Ground state of 3 logarithmic charges on the interval (−1, 1) beside 3 fixed charges

3 classical unit charges move on the interval (−1, 1), with the pair energy −ln|x − x′|. Each also has the energy U(x) = −(1/2) ln|x + 1| − ln|x| − 2 ln|x − 1|, from a charge 1/2 fixed at −1, a charge 1 fixed at 0 and a charge 2 fixed at 1. Find the lowest energy E₀, and how many charges lie on each side of 0.

Bounds, including the cost of any other n, are rounded outwards (lower ones down, upper ones up). Gaps come from the printed bounds.

With the order fixed, and the number n of charges left of 0, every term is convex, so the energy lies above its tangent plane and a stationary point is that sector's minimum. Following Stieltjes, let y = Π(x − x_i). The force on x_i from the other mobile charges is y″/(2y′), and must equal U′ = −(1/2)/(x + 1) − 1/x − 2/(x − 1). So (x³ − x)y″ + (7x² + 3x − 2)y′ vanishes at all 3 zeros of y, and is a multiple of y. The leading power fixes the factor as 27x + λ, with λ still free.

Moving 27xy to the left leaves a tridiagonal eigenvalue problem for λ:
1 ↦ −27x
x ↦ −20x² + 3x − 2
x² ↦ −11x³ + 6x² − 6x
x³ ↦ 9x³ − 12x²
The leading minors of λ minus this matrix, by the three-term recursion, are
λ
λ² − 3λ − 54
λ³ − 9λ² − 156λ + 324
λ⁴ − 18λ³ − 207λ² + 2124λ + 4212

The last has 4 real roots. Each gives a y with a different n, as isolating its zeros in interval arithmetic shows, so every sector is covered. Σx and E use the unrounded zeros.
λ | Σx | zeros | n | E, at least
−11.899 | −1.9 | −0.933, −0.672, −0.295 | 3 | 3.6762
−1.738 | −0.976 | −0.912, −0.562, 0.499 | 2 | 2.629465
9 | 0 | −0.868, 0.247, 0.621 | 1 | 4.4115
22.636 | 1.24 | 0.135, 0.4, 0.704 | 0 | 9.6008
Each sector attains its E, so 2.629465 ≤ E₀ ≤ 2.629466, with n = 2. Any other n costs at least 1.0 more. For n = 2, y ≈ x³ + 0.9761x² − 0.2224x − 0.2559.

Cluster bounds, for comparison. Averaging over all subsets of m charges, E is 6/(m(m − 1)) times the mean energy of a subset in the weaker field tU, with t = (m − 1)/2. The same equation gives a subset's minimum. The last column is the gap per pair, relative to the unit coupling.
m | t | best positions | minimum | factor | lower bound | gap
2 | 1/2 | −0.865, 0.485 | 0.57630 | 3 | 1.728 | 30%